30 bosons on Haldane's sphere at 2l = 7 with softened Coulomb repulsion

N = 30 bosons share the 8 orbitals of one Landau level on a sphere, a finite shell with l = 7/2. That is one flux quantum below the value 2l = (1/3) N − 2 of the Read–Rezayi ν = 3 state. With n_m the number of pairs of angular momentum 2l − m (m even), and Haldane's pseudopotentials V_m as coefficients,
H = 0.3997 n₀ + 0.3061 n₂ + 0.267 n₄ + 0.2503 n₆.
These are the rounded values for 1/√(r² + 4) (in units of e²/εℓ) in the n = 0 Landau level, with r the chord in magnetic lengths ℓ and radius √(7/2). There is no neutralizing background. Bound the ground-state energy E.

Bounds are rounded outwards (lower ones down, upper ones up), and the certificate's constant down. Gaps come from the printed numbers.

The 4 numbers n_m ≥ 0 sum to 435. Spread evenly over the pair states they give 144.79, the mean energy of all 1.0×10⁷ states. The occupations 8 0 0 0 16 0 0 6 of the L_z orbitals give E ≤ 138.88. An unrestricted condensate (60 ms) gives E ≤ 139.45. The best vector in 155,646 occupation states (28 s) gives E ≤ 137.93. Gaps to the best upper bound are given as shares of the 6.86 gained below that mean.

Minimizing ⟨H⟩ over mean n_m, under conditions that every state obeys, bounds E from below. The rank-k density multipole has the square G_k = 30 + 2 Σ R_k(m) n_m ≥ 0, where the 6j symbol in R_k(m) = 8(−1)^m{7/2 7/2 7−m; 7/2 7/2 k} makes it a polynomial in x = (7 − m)(8 − m)/31.5 − 1: R₁ = x, R₂ = (63 x² + 2 x − 21)/40.
With G₁ alone, the minimum 133.80 has n₀ = 90/13 and n₂ ≈ 428.08, where R₁ ≈ 0.778, −0.048 and G₁ = 0. Dually, with rounded multipliers, every V_m ≥ 0.3115 + 0.1134 R₁, and Σ R_k n_m ≥ −15, so E ≥ 435·0.3115 − 15·0.1134 ≥ 133.80.
With G₁ and G₂ alone, the minimum 137.66 has n₀ ≈ 99.36, n₂ ≈ 249.81 and n₆ = 515/6, where R₂ ≈ 0.467, −0.524, 0.810 and G₁ = G₂ = 0. Dually, again with rounded multipliers, every V_m ≥ 0.3202 + 0.0909 R₁ + 0.0188 R₂, so E ≥ 435·0.3202 − 15·0.1097 ≥ 137.64.
With G₁, …, G₃ alone, the minimum 137.72 has n₀ ≈ 102.78, n₂ ≈ 233.70, n₄ ≈ 26.65 and n₆ = 71.875, where R₃ ≈ 0.212, −0.013, 0.403, −0.619 and G₁ = G₂ = G₃ = 0.
Each row gives the bound, and the multipole that its minimum violates most, both from unrounded n_m.
conditions | E ≥ | gap | worst multipole | time
G_k, k ≤ 1 | 133.80 | 60% | G₂ = −412 | <1 ms
G_k, k ≤ 2 | 137.66 | 3.9% | G₃ = −41 | <1 ms
G_k, k ≤ 3 | 137.72 | 3.1% | all ≥ 0 | <1 ms
Onsager's choice, subtracting the potential's own multipole expansion, gives 137.65 (gap 4.1%).

A rounded certificate for the full linear program subtracts
0.0448 G₁ + 0.0096 G₂ + 0.0014 G₃
from H, leaving the constant −1.67400 and pair energies ≥ 0.32040. So E ≥ 435·0.32040 − 1.67400 ≥ 137.70. The best trial state's excess of 0.23 over that sits, by unrounded values, in G₂ (52%), G₃ (37%) and n₂ (5%), with the other 6% in smaller terms. The unrounded certificate, which isn't printed, proves the stronger 137.72.

In all, 137.72 ≤ E ≤ 137.93, with the lower bound from the unrounded certificate.

The mean n_m at each optimum, and the structure factor from all the unrounded n_m (uncertified):
m | x | spread evenly | linear program | best trial
0 | 0.78 | 181.25 | 102.78 | 110.61
2 | −0.05 | 132.92 | 233.70 | 204.43
4 | −0.62 | 84.58 | 26.65 | 66.49
6 | −0.94 | 36.25 | 71.88 | 53.47
G_k/30 for k = 1, …, 7, linear program: 0, 0, 0, 9.40, 6.51, 2.26, 5.36.
Best trial: 0.004, 0.40, 1.97, 6.96, 5.84, 3.80, 4.94.

Adding ⟨H⟩ ≤ 137.93 and extremizing each quantity proves that every ground state has 102.77 ≤ ⟨n₀⟩ ≤ 115.39, 174.27 ≤ ⟨n₂⟩ ≤ 234.14, 107.33 ≤ ⟨G₄⟩ ≤ 283.61 and G₁ ≤ 4.67. As L(L + 1) = 15.75 G₁, its angular momentum is L ≤ 8, out of a possible 105.